Raising a lower bound with dressed operators: 4 electrons in 4 orbitals of MnH₄⁺

MnH₄⁺, tetrahedral at the metal. Bond lengths in Å: Mn–H3, Mn–H5 1.67. We keep 4 electrons in 4 localized RHF/def2-SVP orbitals, and freeze the other 24. Filled in the mean field: 1 = σ(H3–Mn–H5), 2 = σ′(H3–Mn–H5). Empty: 3 = σ*(H3–Mn–H5), 4 = dyz(Mn).

Let a_p and b_p remove an up and a down electron from orbital p, and E_pq = a_p†a_q + b_p†b_q. Then H = Σ h_pq E_pq + ½ Σ (pq|rs) (E_pq E_rs − δ_qr E_ps) is defined by these rounded integrals, with h_pq = h_qp and (pq|rs) = (qp|rs) = (rs|pq). Any others are set to zero. That can drop small repulsion integrals. With that and the rounding, this H is only a model of the active space. Energies are in millihartree.
h11 = −2063, h22 = −1826, h33 = −1719, h44 = −1874, h13 = 203, h24 = −151
(11|11) = 555, (11|22) = 403, (11|33) = 473, (11|44) = 556, (22|22) = 399, (22|33) = 392, (22|44) = 368, (33|33) = 444, (33|44) = 459, (44|44) = 675
(12|12) = 89, (13|13) = 155, (14|14) = 23, (23|23) = 107, (24|24) = 50, (34|34) = 28
(11|13) = −136, (11|24) = 69, (22|13) = 10, (33|13) = −62, (33|24) = 30, (44|13) = −188, (44|24) = 121
(12|14) = −14, (12|23) = 88, (12|34) = −39, (13|24) = −77, (14|23) = −30, (14|34) = −3, (23|34) = −36

E₀ is the lowest energy of this finite-basis H for 4 electrons with total spin 0. ⟨H⟩ is linear in the moments γ_pq = ⟨E_pq⟩ and Γ(pq|rs) = ⟨E_pq E_rs⟩ − δ_qr γ_ps, the spin-free one- and two-electron reduced density matrices (RDMs). As H is real, we can take the state to be real, with γ_pq = γ_qp and Γ(pq|rs) = Γ(rs|pq) = Γ(qp|sr). Minimizing ⟨H⟩ over all values of the moments that meet a chosen set of necessary conditions is a semidefinite program, and gives a lower bound (the variational 2-RDM method, or bootstrap).

Our operators are the excitations E_pq, the triplet excitations M_pq = √6 b_p†a_q, the singlet pairs S_pq = b_q a_p + b_p a_q, the triplet pairs T_pq = √6 a_q a_p, the hole pairs S† and T†, and c_p = √2 a_p and c†. The square roots only clear fractions. Averaging a state over all directions of its spin leaves γ and Γ unchanged, so we always do so, for trial states too. Then γ and Γ determine the averages of our operators' products. Normal ordering gives
⟨S_pq†S_rs⟩ = Γ(pr|qs) + Γ(ps|qr)
For holes, add 2δ_pq w_rs + 2δ_rs w_pq − δ_ps w_rq − δ_rq w_ps to each Γ(pq|rs), where w = δ − γ.

The N-representability conditions that we impose are:
- Sum rules, two for the number of electrons and one for the total spin: Σ γ_pp = 4, Σ_r Γ(pq|rr) = 3γ_pq and Σ_r Γ(pr|rq) = 0.
- Box bounds: 0 ≤ γ_pp ≤ 2, 0 ≤ Γ(pp|qq) ≤ 4, and any other γ is within ±1 and Γ within ±2.
- ⟨A†A⟩ ≥ 0 for each single operator A above.
- The square O†O has ⟨O†O⟩ ≥ 0 for every real combination O of the operators in a chosen basis, so that their moment matrix ⟨A†B⟩ is positive semidefinite. It has a block for each type of operator, and the constant 1 counts as type E. Complete blocks give the P (S, T), Q (S†, T†) and G (E, M) conditions.

This H is small enough to diagonalize, so we do that first. To make a trial state, we take the main kets of the exact lowest state, and optimize and round their amplitudes. This trial state, which we don't normalize, gives an upper bound. In its kets, pq creates the singlet pair a_p†b_q† + a_q†b_p†, and pp creates a_p†b_p†.
ψ = 50|11 22⟩ − 12|22 33⟩ − 8|11 33⟩ + 7|11 24⟩ − 6|12 34⟩ − 4|11 44⟩ + 3|13 22⟩ − 3|22 44⟩ + 3|33 44⟩ + 2|13 24⟩ − 2|24 33⟩
Its energy is U ≈ −5486.109, and its correlation energy, counted from its first ket, is 96. The orbitals hold 1.82, 1.84, 0.22 and 0.12 electrons. By the gap we mean U minus the lower bound, and by a gain or loss a rise or fall of the lower bound. We also solve with complete blocks beforehand, and use that bound and E₀ to judge our progress and decide when to stop.

We start with these operators in the basis:
Complete blocks: E, M, T†
The bound is then −5502.39.

The solver's cost grows with the size of the moment matrix, so here we add dressed operators: fixed combinations of up to 7 terms, each of which takes only one row. To find candidates, we take the matrix that each block would have if it were complete, as 1 − θ times its value at the minimizer plus θ times its value in ψ. We search it for small submatrices with a negative eigenvalue, and round the lowest eigenvectors of the most promising. There are three ways to use each: imposing only its own square, adding it to the basis as one operator, so that it can mix with the others in its block, and adding each of its terms separately. Each way includes the one before. At each step we try each candidate as one operator, and keep the one that gains most. Afterwards we compare the three ways for the winner and a random sample of the others. Choices are made before rounding, and ties or very near ties are broken arbitrarily. Gains, losses and computed bounds follow from the rounded gaps, so a very small gain or loss shows as zero. Moments, matrix entries, weights and other diagnostics are each rounded from unrounded values, so they can disagree in the last digits, or show as zero when small. Numbers are computed in floating point unless they are called proved. Proved bounds are rounded outwards, and the windows between them come from the printed numbers, as do percentages. By the minimizer we mean the optimal moments, taken near their analytic centre if they aren't unique.

The dual solution is a certificate: it writes ⟨H⟩ as the bound plus nonnegative terms, such as weighted squares. A term's slack is its value in ψ, so the slacks add up to the gap and show where the bound, or ψ, falls short. In a tight certificate, an operator's square can therefore have a large weight only if the operator nearly annihilates ψ. A certificate's split into squares isn't unique, so squares that we quote in different places can come from different splits.

Step 1. The gap is 16.28. We try 7 candidates, and show 5.
The minimizer has Γ(14|14) = −0.32 (−0.11 in ψ; coefficient 23 in ⟨H⟩, counting every term with this moment), Γ(13|13) = −0.60 (−0.42 in ψ; coefficient 155 in ⟨H⟩), Γ(24|24) = −0.30 (−0.15 in ψ; coefficient 50 in ⟨H⟩), Γ(11|11) = 1.68, Γ(12|12) = −0.06, Γ(22|22) = 1.69, Γ(23|23) = −0.41, Γ(33|33) = 0.21, Γ(34|34) = 0.02 and Γ(44|44) = 0.03. For O = S33 + S44 + 0.5 S11 + 0.4 S22,
⟨O†O⟩ = 2Γ(33|33) + 2Γ(44|44) + 0.5Γ(11|11) + 0.32Γ(22|22) + 4Γ(34|34) + 2Γ(13|13) + 1.6Γ(23|23) + 2Γ(14|14) + 1.6Γ(24|24) + 0.8Γ(12|12) = 1.86 (diagonal) − 2.94 (cross terms) = −1.08, against 0.27 in ψ.
θ | O | ⟨O†O⟩ | in ψ | gain from its square | as one operator | as separate terms
0 | S33 + S44 + 0.5 S11 + 0.4 S22 | −1.1 | 0.27 | 3.31 | 3.31 | 4.13
0.7 | S44 + 0.9 S33 + 0.3 S11 + 0.3 S22 | −0.79 | 0.035 | 4.02 | 4.02 | 4.13
0 | S11† + S22† + 0.5 S33† + 0.3 S44† | −1.3 | 0.13 | 3.47 | 3.47 | 3.62
0.7 | S22† + 0.9 S11† + 0.4 S33† + 0.2 S44† | −1.1 | 0.02 | 3.51 | 3.51 | 3.62
0.7 | S11† + S22† + 0.4 S33† | −0.78 | 0.072 | 1.80 | 1.80 | 2.19
We keep S44 + 0.9 S33 + 0.3 S11 + 0.3 S22. To see why S33 and S11 go together, note that S33|22 33⟩ = S11|11 22⟩. These kets have amplitudes −12 and 50 in ψ, so they cancel in S33 + 0.24 S11. Its square averages to 0.094 in ψ, against 0.29 for S33 alone.

Step 2. The gap is 12.26. We try 8 candidates, and show 6.
Slack in each block or other part of the certificate, leaving out any that rounds to zero: E 8.2, M 3.8, S 0.3.
Terms with most slack, taking at most one from each block: the square of E13 + 0.7 E22 − 0.54 E24 − 1.62 + … with weight 158 has 6.4.
The minimizer has Γ(24|44) = −0.078 (−0.02 in ψ; coefficient 242 in ⟨H⟩), Γ(22|44) = 0.12, Γ(24|42) = 0.08 and Γ(44|44) = 0.011. For O = S44 + 0.6 S24,
⟨O†O⟩ = 2Γ(44|44) + 0.36[Γ(22|44) + Γ(24|42)] + 2.4Γ(24|44) = 0.022 + 0.072 − 0.187 = −0.093, against 0.042 in ψ.
θ | O | ⟨O†O⟩ | in ψ | gain from its square | as one operator | as separate terms
0 | S44 + 0.7 S24 − 0.6 S13 + 0.2 S11 + 0.2 S33 | −0.22 | 0.016 | 0.87 | 1.25 | 1.58
0 | S44 + 0.6 S24 | −0.093 | 0.042 | 0.20 | 0.59 | 0.78
0.7 | S44 − 0.6 S13 + 0.6 S24 + 0.1 S11 + 0.1 S33 | −0.20 | 0.011 | 0.83 | 1.16 | 1.58
0.7 | S44 + 0.6 S24 − 0.5 S13 + 0.1 S11 | −0.18 | 0.007 | 0.91 | 1.26 | 1.37
0 | S44 + 0.6 S24 − 0.4 S13 | −0.14 | 0.035 | 0.56 | 0.95 | 1.15
0.7 | S11† + S22† + 0.4 S33† + 0.1 S44† | −0.40 | 0.008 | 0.64 | 0.64 | 0.73
We keep S44 + 0.6 S24 − 0.5 S13 + 0.1 S11. Note that S44|22 44⟩ = S11|11 22⟩. These kets have amplitudes −3 and 50 in ψ, so they cancel in S44 + 0.06 S11. Its square averages to 0.030 in ψ, against 0.044 for S44 alone.

Step 3. The gap is 11.00. We try 7 candidates, and show 5.
The minimizer has Γ(12|12) = −0.04 (0.07 in ψ; coefficient 89 in ⟨H⟩), Γ(13|13) = −0.51 (−0.42 in ψ; coefficient 155 in ⟨H⟩), Γ(11|11) = 1.67 (1.74 in ψ), γ11 = 1.75, γ22 = 1.82, γ33 = 0.28, Γ(22|22) = 1.71, Γ(23|23) = −0.31 and Γ(33|33) = 0.19. For O = S11† + S22† + 0.5 S33†,
⟨O†O⟩ = [4 − 4γ11 + 2Γ(11|11)] + [4 − 4γ22 + 2Γ(22|22)] + 0.25[4 − 4γ33 + 2Γ(33|33)] + 4Γ(12|12) + 2Γ(13|13) + 2Γ(23|23) = 0.34 + 0.14 + 0.82 − 0.16 − 1.02 − 0.62 = −0.50, against 0.11 in ψ.
θ | O | ⟨O†O⟩ | in ψ | gain from its square | as one operator | as separate terms
0 | S33 + 0.3 S11 + 0.2 S22 | −0.056 | 0.050 | 0.09 | 0.21 | 0.25
0 | S33 + 0.3 S11 − 0.3 S44 + 0.1 S22 | −0.060 | 0.054 | 0.06 | 0.12 | 0.25
0 | S33 − S44 + 0.3 S11 | −0.068 | 0.11 | 0.02 | 0.13 | 0.25
0 | S11† + S22† + 0.5 S33† | −0.50 | 0.11 | 0.83 | 0.83 | 0.84
0 | S22† + 0.9 S11† + 0.4 S33† + 0.1 S44† | −0.54 | 0.009 | 1.11 | 1.11 | 1.14
We keep S22† + 0.9 S11† + 0.4 S33† + 0.1 S44†. Note that S11†|22 33⟩ = S33†|11 22⟩. These kets have amplitudes −12 and 50 in ψ, so they cancel in S11† + 0.24 S33†. Its square averages to 0.018 in ψ, against 0.22 for S11† alone.

Step 4. The gap is 9.89. We try 4 candidates.
The minimizer has Γ(13|22) = 0.08 (0.18 in ψ; coefficient 20 in ⟨H⟩) and Γ(11|22) = 3.26 (3.40 in ψ). For A = S23† and B = S12†,
⟨A†A⟩ = 2 − γ22 − γ33 + Γ(22|33) + Γ(23|32) = 0.06
⟨A†B⟩ = −γ13 + Γ(12|23) + Γ(13|22) = −0.14, ⟨B†B⟩ = 2 − γ11 − γ22 + Γ(11|22) + Γ(12|21) = 0.08
So O = A + 0.9B has ⟨O†O⟩ = −0.13, against 0.039 in ψ.
θ | O | ⟨O†O⟩ | in ψ | gain from its square | as one operator | as separate terms
0 | S44 + 0.4 S24 + 0.06 S22 + 0.05 S11 | −0.0072 | 0.021 | 0.00 | 0.03 | 0.07
0 | S12† + 0.7 S23† − 0.2 S34† | −0.15 | 0.002 | 1.60 | 1.60 | 1.64
0 | S23† + 0.9 S12† | −0.13 | 0.039 | 1.04 | 1.04 | 1.14
0 | S12† − 0.3 S34† | −0.028 | 0.010 | 0.13 | 0.13 | 0.20
We keep S12† + 0.7 S23† − 0.2 S34†. Note that S12†|12 34⟩ = −2 S34†|11 22⟩ and S12†|13 24⟩ = S34†|11 22⟩. In ψ, |12 34⟩, |13 24⟩ and |11 22⟩ have amplitudes −6, 2 and 50, so they cancel in S12† − 0.28 S34†. Its square averages to 0.0083 in ψ, against 0.14 for S12† alone.

Step 5. The gap is 8.29. We try 6 candidates, and show 4.
The minimizer has Γ(12|32) = −0.03 (0.02 in ψ; coefficient 176 in ⟨H⟩) and γ24 = 0.20 (0.24 in ψ; coefficient −302 in ⟨H⟩). For A = S13†, B = S22†, C = S24† and D = S33†,
⟨A†A⟩ = 2 − γ11 − γ33 + Γ(11|33) + Γ(13|31) = 0.07
⟨A†B⟩ = 2Γ(12|32) = −0.062, ⟨B†B⟩ = 4 − 4γ22 + 2Γ(22|22) = 0.16
⟨A†C⟩ = Γ(12|34) + Γ(14|32) = 0.07, ⟨B†C⟩ = −2γ24 + 2Γ(22|24) = 0.10, ⟨C†C⟩ = 2 − γ22 − γ44 + Γ(22|44) + Γ(24|42) = 0.18
⟨A†D⟩ = −2γ13 + 2Γ(13|33) = −0.24, ⟨B†D⟩ = 2Γ(23|23) = −0.56, ⟨C†D⟩ = 2Γ(23|43) = −0.09, ⟨D†D⟩ = 4 − 4γ33 + 2Γ(33|33) = 3.42
So O = A + B − 0.5C + 0.2D has ⟨O†O⟩ = −0.18, against 0.014 in ψ.
θ | O | ⟨O†O⟩ | in ψ | gain from its square | as one operator | as separate terms
0 | S13 − 0.9 S24 − 0.9 S44 − 0.4 S33 − 0.3 S11 | −0.066 | 0.045 | 0.19 | 0.26 | 0.30
0.7 | S44 − 0.9 S13 + 0.9 S24 + 0.3 S33 + 0.2 S11 | −0.052 | 0.017 | 0.16 | 0.20 | 0.30
0 | S13† + S22† − 0.5 S24† + 0.2 S33† | −0.18 | 0.014 | 1.06 | 1.42 | 1.77
0.7 | S13† + S22† − 0.6 S24† + 0.2 S33† | −0.20 | 0.014 | 1.07 | 1.49 | 1.77
We keep S13† + S22† − 0.6 S24† + 0.2 S33†. Note that S22†|11 33⟩ = S33†|11 22⟩. These kets have amplitudes −8 and 50 in ψ, so they cancel in S22† + 0.16 S33†. Its square averages to 0.033 in ψ, against 0.12 for S22† alone.

Step 6. The gap is 6.80. We try 7 candidates, and show 4.
Slack by part: E 5.4, M 0.9, S 0.1, S† 0.4.
Terms with most slack: the square of E13 + 0.66 E22 + 0.58 E33 − 1.71 + … with weight 142 has 4.4.
The minimizer has Γ(13|44) = 0.056 (0.033 in ψ; coefficient −376 in ⟨H⟩) and Γ(14|41) = −0.121 (−0.100 in ψ; coefficient 23 in ⟨H⟩). For A = S14 and B = S34,
⟨A†A⟩ = Γ(11|44) + Γ(14|41) = 0.0307
⟨A†B⟩ = Γ(13|44) + Γ(14|43) = 0.0697, ⟨B†B⟩ = Γ(33|44) + Γ(34|43) = 0.129
So O = A − 0.5B has ⟨O†O⟩ = −0.0068, against 0.018 in ψ.
θ | O | ⟨O†O⟩ | in ψ | gain from its square | as one operator | as separate terms
0 | S14 − 0.5 S34 | −0.0068 | 0.018 | 0.02 | 0.02 | 0.02
0 | S11† + 0.6 S22† + 0.4 S33† + 0.3 S24† + 0.2 S44† | −0.042 | 0.026 | 0.18 | 0.43 | 0.49
0.7 | S23† + 0.4 S12† − 0.3 S14† | −0.029 | 0.0056 | 0.31 | 0.74 | 0.80
0 | S11† + 0.6 S22† + 0.4 S33† + 0.16 S44† | −0.026 | 0.027 | 0.10 | 0.33 | 0.42
We keep S23† + 0.4 S12† − 0.3 S14†.

With 6 dressed operators, the bound is −5492.17 and the gap is 6.06. We stop here, because the gap meets our target of 6.55. We did try 6 more candidates, which would have gained up to 0.16, but we leave them out. The operators' squares alone would leave a gap of 7.11, and their separate terms (16 operators) would leave 5.62.
For comparison, a greedy search with up to 6 plain operators picks these, with the gap after each: S11, S22, S33 and S44 → 12.15; S24 → 11.12; S13 → 10.68.

Completing every block, which gives all of P, Q and G, would leave a gap of 5.62. Adding the T1 and T2 conditions as well, ⟨O†O + OO†⟩ ≥ 0 for every cubic O, would leave 0.750.

The sum-of-squares certificate for the conditions that we chose, rounded to rational numbers and verified in exact arithmetic, proves E₀ ≥ −5492.18. These are some of its main squares:
weight | operator | slack
139 | E13 + 0.64 E22 + 0.63 E33 − 1.81 + … | 4.0
66 | E23 − 0.58 E14 − 0.39 E34 + 0.29 E12 + … | 0.5
43 | E34 − 0.7 E12 − 0.46 E21 + 0.28 E43 + … | 0.2
10 | M13 − 0.49 M33 − 0.48 M44 − 0.23 M31 + … | 0.2
9.2 | M34 − 0.81 M21 − 0.72 M12 + 0.53 M43 + … | 0.2
2.1 | M21 − 0.98 M23 + 0.59 M14 + 0.46 M12 + … | 0.1
Since E14 takes an electron from the nearly empty dyz(Mn), it nearly annihilates ψ, and its square averages to only 0.025 there.

With the trial state, we have proved −5492.18 ≤ E₀ ≤ −5486.10, a window of 6.08, or 6.3% of ψ's correlation energy. Our earlier diagonalization gave E₀ ≈ −5486.69, so the lower bound is off by 5.49 and the upper by 0.59.